The monomer–dimer gas on a three-dimensional net with coordination 2, 4 and 6

The infinite net has sites A, B and C in each cell (r₁,r₂,r₃). The bonds are A–B, A–C(0,−1,−1), B–B(0,0,1), B–C, B–C(1,0,0), B–C(1,−1,0) and their translates, where a bare letter means cell 0. Dimers cover bonds, no two sharing a site, with activity z = 1/4. Bound the pressure p = lim (ln Z)/N per site.

Bounds are rounded outwards (lower ones down, upper ones up). Gaps and percentages come from the printed numbers.

By Heilmann–Lieb the matching polynomial's roots are real, with squares x ≤ 4(6 − 1) = 20. So p is the mean of g(x) = ½ ln(1 + (1/4)x), whose derivatives alternate in sign. By Godsil, ⟨xᵏ⟩ counts closed walks of length 2k on the tree of self-avoiding paths.

From A, the paths of 1, 2, … steps number 2, 8, 34, 114, 384, and the closed walks of 2, 4, … steps 2, 2² + 5 + 3 = 12, 2³ + 2×2×8 + 5² + 3² + 34 = 108, then 1146 and 13210.
From B, the paths of 1, 2, … steps number 6, 20, 66, 234, 804, and the closed walks of 2, 4, … steps 6, 6² + 1 + 2×5 + 3×3 = 56, 6³ + 2×6×20 + 1² + 2×5² + 3×3² + 66 = 600, then 6922 and 83678.
From C, the paths of 1, 2, … steps number 4, 16, 56, 184, 648, and the closed walks of 2, 4, … steps 4, 4² + 1 + 3×5 = 32, 4³ + 2×4×16 + 1² + 3×5² + 56 = 324, then 3648 and 43584.
With eight rings of 6 bonds per cell, the mean first departs from that on the tree of all non-reversing paths at k = 6: 1745896/3 − 12×8/3 = 1745800/3.

For k = 0, 1, …, the moments mₖ = ⟨xᵏ⟩ begin 1, 4, 100/3, 344, 11716/3, 46824, 1745800/3, 22260376/3. The means of (20 − x)xᵏ begin 16, 140/3, 968/3, 8924/3, 93848/3, 1063640/3.

A Gauss, Radau or Lobatto rule replaces the spectrum by a few weighted nodes with the same moments up to order K, fixing none, one or both ends of x's range as nodes. The others are the roots of a polynomial that is orthogonal under the weight which vanishes at those ends. The rule integrates a Hermite interpolant of g, whose remainder has one sign, so rules with a node at 0 give lower bounds and the others upper bounds.
K = 1: Lobatto gives (4/5) g(0) + (1/5) g(20), so p ≥ 0.179.
   Gauss gives g(4), so p ≤ 0.347.
K = 2: Radau gives (13/25) g(0) + (12/25) g(25/3), so p ≥ 0.270.
   Radau gives (192/205) g(35/12) + (13/205) g(20) ≈ 0.2565 + 0.0568, so p ≤ 0.314.
K = 3: Lobatto gives 0.4625 g(0) + 0.5158 g(242/35) + (149/6870) g(20) ≈ 0 + 0.259 + 0.019, so p ≥ 0.278.
   Gauss, from the roots of 39x² − 474x + 596, gives 0.7232 g(1.424) + 0.2768 g(10.73) ≈ 0.1101 + 0.1804, so p ≤ 0.291.
K = 4: Radau, from the roots of 149x² − 2337x + 6661, gives 0.3422 g(0) + 0.4702 g(3.744) + 0.18756 g(11.941) ≈ 0 + 0.15531 + 0.12966, so p ≥ 0.2849.
   Radau, from the roots of 1679x² − 18302x + 19521, gives 0.67903 g(1.1983) + 0.3140 g(9.702) + 0.007013 g(20) ≈ 0.0890 + 0.1933 + 0.0063, so p ≤ 0.2886.
K = 5: Lobatto, from the roots of 2169x² − 31252x + 77827, gives 0.31266 g(0) + 0.46526 g(3.202) + 0.2196276 g(11.20669) + 0.0024518 g(20) ≈ 0 + 0.1368 + 0.1466 + 0.0022, so p ≥ 0.2856.
   Gauss, from the roots of 6839x³ − 135024x² + 643093x − 424188, gives 0.56473 g(0.78333) + 0.30462 g(6.2107) + 0.130654 g(12.7492) ≈ 0.0505 + 0.1427 + 0.0936, so p ≤ 0.2868.
K = 6: Radau, from the roots of 35349x³ − 823451x² + 5293134x − 7805071, gives 0.2461 g(0) + 0.427982 g(2.09720) + 0.229213 g(7.94329) + 0.0967022 g(13.2544) ≈ 0 + 0.090205 + 0.125365 + 0.070678, so p ≥ 0.28624.
   Radau, from the roots of 99546x³ − 1836749x² + 7958696x − 4679019, gives 0.53501 g(0.69527) + 0.308104 g(5.52925) + 0.1560743 g(12.22673) + 0.0008078 g(20) ≈ 0.042871 + 0.133728 + 0.109281 + 0.000724, so p ≤ 0.28661.

Gaps are relative to the last row's midpoint, p ≈ 0.286, and some odd K are skipped.
K | p ≥ | p ≤ | gap/p
6 | 0.28624 | 0.28661 | 0.13%
7 | 0.28631 | 0.28643 | 0.042%
8 | 0.286371 | 0.286411 | 0.014%
10 | 0.2863847 | 0.2863892 | 0.0016%
12 | 0.28638614 | 0.28638666 | 0.00018%
13 | 0.28638622 | 0.28638640 | 6.3×10⁻⁵%
These rules and 13 exact moments took 2 s. The Mayer series begins 1/2 − 25/48 + 43/48 − 2929/1536 ≈ −1.032, with growing terms. Over a range of z, K = 8 gives:
z | p ≥ | p ≤
1/16 | 0.101732 | 0.101733
1/8 | 0.176106 | 0.176109
1/4 | 0.286371 | 0.286411
1/2 | 0.43639 | 0.43689
1 | 0.6252 | 0.6286
5/2 | 0.924 | 0.943

The covered share of the sites is ρ = ⟨zx/(1 + zx)⟩. Its derivatives in x alternate too, and the rules without the top node are Padé approximants. These are the first few.
ρ ≤ 4z/(1 + 4z) = 0.5000
ρ ≥ 12z/(3 + 25z) ≥ 0.3243
ρ ≤ (156z + 596z²)/(39 + 474z + 596z²) ≤ 0.3916
ρ ≥ (1788z + 13144z²)/(447 + 7011z + 19983z²) ≥ 0.3678
ρ ≤ (82068z + 936388z² + 1272564z³)/(20517 + 405072z + 1929279z² + 1272564z³) ≤ 0.3773
K = 13 gives 0.3748782 ≤ ρ ≤ 0.3748806. The Bethe approximation, which ignores rings, gives p ≈ 0.2863843, and that lies 0.00067% of p below the lower bound.